Particular solutions in a notched heptagon

The vertices are A(0, 0), B(2, 0), C(4, 1), D(4, 3), E(1, 1), F(1, 3) and G(0, 2), anticlockwise. Enclose the lowest eigenvalues of the continuum −∇² with hard walls.

Bounds are rounded outwards (lower ones down, upper ones up), and the relative error ε is rounded up.

In polar coordinates about a corner, with θ = 0 on the next side and continuous across the polygon, write [ν] = J_ν(2.28r) sin νθ. If ν is a multiple of 180°/angle, this vanishes on both adjacent sides. The sum u of the terms below solves −∇²u = 2.28²u exactly, and is fitted to be small on the walls. Every fit starts from an accurate finite-element estimate of the level.

corner | angle | terms | r, θ at (2.6, 1.2) | value there
A | 90° | 1.12[2] − 0.74[4] | 2.864, 24.8° | −0.4598
B | 153.43° | 0.29[1.173] + 0.37[2.346] − 0.16[3.519] | 1.342, 36.9° | 0.2148
C | 116.57° | 0.92[1.544] − 0.6[3.088] | 1.414, 81.9° | 0.5151
D | 56.31° | −0.12[3.197] | 2.280, 18.4° | −0.0373
E | 303.69° | 0.4[0.593] − 0.38[1.185] + 0.23[1.778] − 0.52[2.371] + 0.45[2.964] − 0.82[3.556] | 1.612, 277.1° | 0.7289
F | 45° | 0.2[4] | 2.408, 86.6° | −0.0185
G | 135° | −0.22[4/3] − 0.5[8/3] | 2.720, 72.9° | 0.0587

side | u at its midpoint, corner by corner | proved bound on its size along the side
AB | −0.080 + 0.006 + 0.151 − 0.093 = −0.016 | 0.027
BC | −0.190 − 0.016 + 0.186 − 0.007 + 0.018 = −0.009 | 0.030
CD | 0.356 − 0.107 − 0.206 + 0.020 − 0.073 = −0.010 | 0.030
DE | −0.315 + 0.032 + 0.124 + 0.042 + 0.100 = −0.017 | 0.022
EF | 0.292 − 0.070 − 0.213 − 0.014 + 0.003 = −0.002 | 0.022
FG | 0.1114 + 0.0252 + 0.1212 − 0.0335 − 0.2282 = −0.0039 | 0.015
GA | −0.1609 + 0.0489 + 0.0020 + 0.0358 + 0.0760 = 0.0018 | 0.0077

On the disc of radius 0.7 about (2.6, 1.2), the angular mean of u is 1.002 J₀(2.28r), whose square integrates to 1.002²π×0.7²(J₀² + J₁²), with J₀ = 0.458 and J₁ = 0.569 at the rim. So ‖u‖ ≥ 0.908. Then ε = (wall maximum)√area/‖u‖ ≤ 0.030√7.5/0.908 ≤ 0.091, and Moler–Payne puts a level between 2.28²/(1 ± ε), in [4.76, 5.72]. It is λ₁, since finite elements prove λ₂ ≥ 7.52. Longer sums, with the wavenumber refitted, give:

terms | relative error ε | lower | upper | time
24 | 0.052 | 4.91 | 5.46 | 0.4 s
32 | 0.0021 | 5.170 | 5.193 | 0.5 s
40 | 0.00058 | 5.1786 | 5.1847 | 0.6 s
48 | 0.00016 | 5.1807 | 5.1825 | 0.7 s

With one corner left out and all 40 terms placed at the others, ε is 0.90 without E (ν = 0.593), 0.049 without B (ν = 1.173), 0.029 without C (ν = 1.544), 0.0012 without G (ν = 4/3), 0.00058 without D (ν = 3.197), 0.00052 without A (ν = 2) and 0.00049 without F (ν = 4).

Higher levels are enclosed in the same way, and numbered by finite-element bounds on their neighbours.

level | the one before ≤ | the next ≥ | ε, 48 terms | enclosure
2 | 5.19 | 9.46 | 0.00058 | 7.6141 to 7.6230
3 | 7.62 | 12.2 | 0.0011 | 9.618 to 9.640
4 | 9.63 | 14.5 | 0.0012 | 12.341 to 12.372